A particle in a convex hexagon

The vertices are A(0, 0), B(2, 0), C(8, 1), D(9, 3), E(8, 4) and F(1, 5). Bound the lowest eigenvalue λ of the continuum −∇² with hard walls.

Bounds are rounded outwards (lower ones down, upper ones up), and mean energies are rounded up. Gaps and errors come from the printed bounds.

Each side has a linear function d that vanishes on it, and a point's distance from it is d/|∇d|.

side | function | length | value at (7/2, 5/2) | length/distance
AB | d₁ = y | 2 | 5/2 | 4/5
BC | d₂ = 6y + 2 − x | √37 | 27/2 | 74/27
CD | d₃ = y + 15 − 2x | √5 | 21/2 | 10/21
DE | d₄ = 12 − x − y | √2 | 6 | 1/3
EF | d₅ = 36 − x − 7y | 5√2 | 15 | 10/3
FA | d₆ = 5x − y | √26 | 15 | 26/15

The area is S = 32.5, the perimeter P = 23.903, and the last column adds up to Q = 9.4169. As 36d₂ + 29d₅ + 13d₆ = 1116, the inradius is R ≤ 1116/(36√37 + 145√2 + 13√26) ≤ 2.277. With j = 2.4048255… the first zero of J₀, the classical inequalities for convex regions give:

name | inequality | bound
Hersch | λ ≥ (π/2R)² | 0.4758
Makai | λ ≥ (πP/4S)² | 0.3336
Faber–Krahn | λ ≥ πj²/S | 0.5590
Pólya–Szegő | λ ≤ j²Q/2S | 0.8379
Pólya | λ ≤ (πP/2S)² | 1.335

Next, |∇ψ|² = (1/8)(∂xψ − 2∂yψ)² + (3/4)(∂xψ)² + (1/8)(∂xψ + 2∂yψ)². The longest chords in these directions are (31/13)×(1, −2) (between F and (44/13, 3/13)), (42/5)×(1, 0) (between D and (3/5, 3)) and (12/5)×(1, 2) (between A and (12/5, 24/5)). On a chord t×v, the squared derivative along v costs at least π²/t², so λ ≥ π²(169/7688 + 25/2352 + 25/1152) ≥ 0.5360.

Barta's bound is the infimum of −∇²φ/φ for a positive φ. With φ = d₁^0.5 d₂^0.5 d₃^0.7 d₄^0.1 d₅^0.9 d₆^0.9 that ratio is

0.25/d₁² + 9.25/d₂² + 1.05/d₃² + 0.18/d₄² + 4.5/d₅² + 2.34/d₆² − 3/(d₁d₂) − 0.7/(d₁d₃) + 0.1/(d₁d₄) + 6.3/(d₁d₅) + 0.9/(d₁d₆) − 5.6/(d₂d₃) + 0.5/(d₂d₄) + 36.9/(d₂d₅) + 9.9/(d₂d₆) − 0.14/(d₃d₄) + 6.3/(d₃d₅) + 13.86/(d₃d₆) − 1.44/(d₄d₅) + 0.72/(d₄d₆) − 3.24/(d₅d₆).

Exact Bernstein coefficients on 20 triangles show it to be at least 0.515. At (3.6, 2.3), where d = (2.3, 12.2, 10.1, 6.1, 16.3, 15.7), it is 0.5163. This bound is below Faber–Krahn's.

Crouzeix–Raviart elements prove λ₂ ≥ 1.25, so Temple's bound is mean − variance/(1.25 − mean). The trial states are d₁d₂d₃d₄d₅d₆ times a polynomial. The mean energy and variance below belong to the polynomial that is best for Temple, and Rayleigh's upper bound has its own.

degree | terms | mean | variance | Temple | Rayleigh | gap/Rayleigh | time
0 | 1 | 0.8771 | 0.364 | no bound | 0.8771 | – | 10 ms
1 | 3 | 0.7970 | 0.23097 | 0.2871 | 0.7783 | 63% | 10 ms
2 | 6 | 0.7993 | 0.21693 | 0.3179 | 0.7604 | 58% | 10 ms
4 | 15 | 0.78563 | 0.16594 | 0.4282 | 0.7460 | 43% | 30 ms
6 | 28 | 0.79371 | 0.11422 | 0.5433 | 0.7424 | 27% | 40 ms
8 | 45 | 0.8074 | 0.08705 | 0.6107 | 0.74119 | 18% | 60 ms

Lehmann–Goerisch with 896 quintic finite-element functions gives 0.7402459 ≤ λ ≤ 0.7402462. Measured from the latter, Temple's error at degree 8 is about 140 times Rayleigh's. At B, with 170.5°, ψ grows as r^1.06, but these polynomials as r².